A moment hierarchy for Ni₂₀Cr₆ as a disdyakis dodecahedron

Sites 1, 2, 3, 5, 6, 7, 9…13, 15, 16, 17, 19, 20, 21, 23, 25, 26 are Ni²⁺ (s = 1); sites 4, 8, 14, 18, 22, 24 are Cr³⁺ (s = 3/2). H = Σ J Sᵢ·Sⱼ over 72 bonds (model values, cm⁻¹):
J = 16 on the path 21–22–…–25, 1–4, 1–8, 2–4, 2–8, 2–18, 3–4, 3–18, 4–5, 4–6, 4–15, 4–16, 4–17, 5–14, 6–8, 6–14, 7–8, 7–14, 8–9, 8–10, 8–11, 8–12, 9–18, 10–18, 10–22, 11–22, 12–14, 12–22, 13–14, 13–22, 14–15, 14–25, 14–26, 15–24, 16–24, 17–18, 17–24, 18–19, 18–20, 18–21, 19–24, 20–22, 20–24, 22–25, 24–26
J = 12 on the path 9–10–…–13, 1–2, 1–6, 2–3, 2–9, 3–17, 5–6, 5–15, 6–7, 7–12, 10–21, 13–25, 15–16, 15–26, 16–17, 17–19, 19–20, 20–21, 20–23, 23–25, 25–26
It has 1.4×10¹³ states and 48 site symmetries. Enclose its ground-state energy E₀.

Bounds are rounded outwards (lower ones down, upper ones up). Gaps and percentages come from the printed bounds.

Luttinger–Tisza. As a matrix, J + diag(μ) ⪰ 0 for μ = 24.1 on {1,3,5,7,9,11,13,16,19,21,23,26}, 36.1 on {2,6,10,12,15,17,20,25} and 85.4 on {4,8,14,18,22,24}. Then H + ½Σ μSᵢ² is a sum of squares, and E₀ ≥ −½Σ μ s(s+1) = −½(12×24.1×2 + 8×36.1×2 + 6×85.4×3.75) ≥ −1538.75. With s² instead, unentangled states have ⟨H⟩ ≥ −865.45.

Or split H into solvable pieces and their symmetry images, and add up the minima. S(A) sums the spins on the sites A:
  4 S₄·S(1,2,3,5,6,15,16,17) ≥ −4×(3/2)×(8 + 1) = −54 [6 images]
  3 S(1,2,4)² ≥ 3×(1/2)×(3/2) = 2.25 [48 images]
Pairs in several pieces get their full J: 2×6 = 12 on 1–2; 2×6 + 4 = 16 on 1–4, 2–4 (and pairs equivalent by symmetry). Subtract the squares' s(s+1) terms, 144×3.75 + 288×2 = 1116. So E₀ ≥ −6×54 + 48×2.25 − 1116 = −1332. Luttinger–Tisza's optimum would make 4 S₄·S(1,2,3,5,6,15,16,17) ≈ −80, below its minimum.

Matrix-product states of spin 11 keeping 10, 30, 100 and 300 multiplets (48 s) certify E₀ ≤ −980.58, −990.55, −992.21 and −992.30. From below, minimize ⟨H⟩ over moments that obey ⟨O†O⟩ ≥ 0 for O in a growing span of operators, and two commutator conditions that any ground state meets. Quadratics are Sᵢ·Sⱼ, Sᵢ×Sⱼ and the symmetric traceless tensors SᵢᵃSⱼᵇ (also with i = j). Gaps are relative to the best trial energy, −992.30:
  the identity and the 26 spins, which is Luttinger–Tisza with the best μ (17 moments, <0.1 s): E₀ ≥ −1536.01, gap 55%
  + quadratics on the 72 bonds (262 moments, 0.3 s): E₀ ≥ −1059.38, gap 6.8%
  + quadratics on 216 pairs within distance 2 (1159 moments, 5 s): E₀ ≥ −1003.75, gap 1.2%
  + quadratics on all 325 pairs (1333 moments, 14 s): E₀ ≥ −1000.52, gap 0.83%
  + ⟨[H, Sᵢ·Sⱼ×Sₖ]⟩ = 0 (1333 moments, 11 s): E₀ ≥ −1000.43, gap 0.82%
  + ⟨[O†, [H, O]]⟩ ≥ 0 (1333 moments, 43 s): E₀ ≥ −999.92, gap 0.77%
So −38.459 ≤ E₀/26 ≤ −38.165. Entanglement gains at least −865.45 + 992.3 = 126.85 cm⁻¹, and the enclosure's width, 7.62, is 6.0% of that.

The quadratics gain 535.49 in reaching −1000.52. That bound falls to −1053.24 (10% of the gain lost) without Sᵢ·Sⱼ, falls to −1260.12 (48% of the gain lost) without Sᵢ×Sⱼ and barely changes without the tensors.

Uncertified mean ⟨Sᵢ·Sⱼ⟩ in the last relaxation (trial state in brackets), for 210 of the 325 pairs:
  distance 1: 0.59 (0.98) on 24 pairs like 1–2, −1.54 (−1.66) on 24 pairs like 1–4, −1.51 (−1.65) on 24 pairs like 2–4
  distance 2: 0.95 (0.97) on 24 pairs like 1–3, 0.66 (0.95) on 48 pairs like 1–10, 0.92 (0.97) on 12 pairs like 1–11, −1.19 (−1.33) on 24 pairs like 1–14
  distance 3: 0.88 (0.93) on 24 pairs like 1–13
  distance 4: 0.88 (0.93) on 6 pairs like 1–23
The pieces' gap of 34% arises as the trial state's unrounded correlations give 4 S₄·S(1,2,3,5,6,15,16,17) ≈ −53.12 against −54 and 3 S(1,2,4)² ≈ 9.2 against 2.25.

With ⟨H⟩ at most the trial energy, quadratics and commutators certify that in any ground state ⟨Sᵢ·Sⱼ⟩, averaged over the 24 pairs like 1–2, is in [0.17, 0.99], out of [−2, 1]. Likewise 60.1 ≤ S(S+1) ≤ 133, so the total spin is between 8 and 11.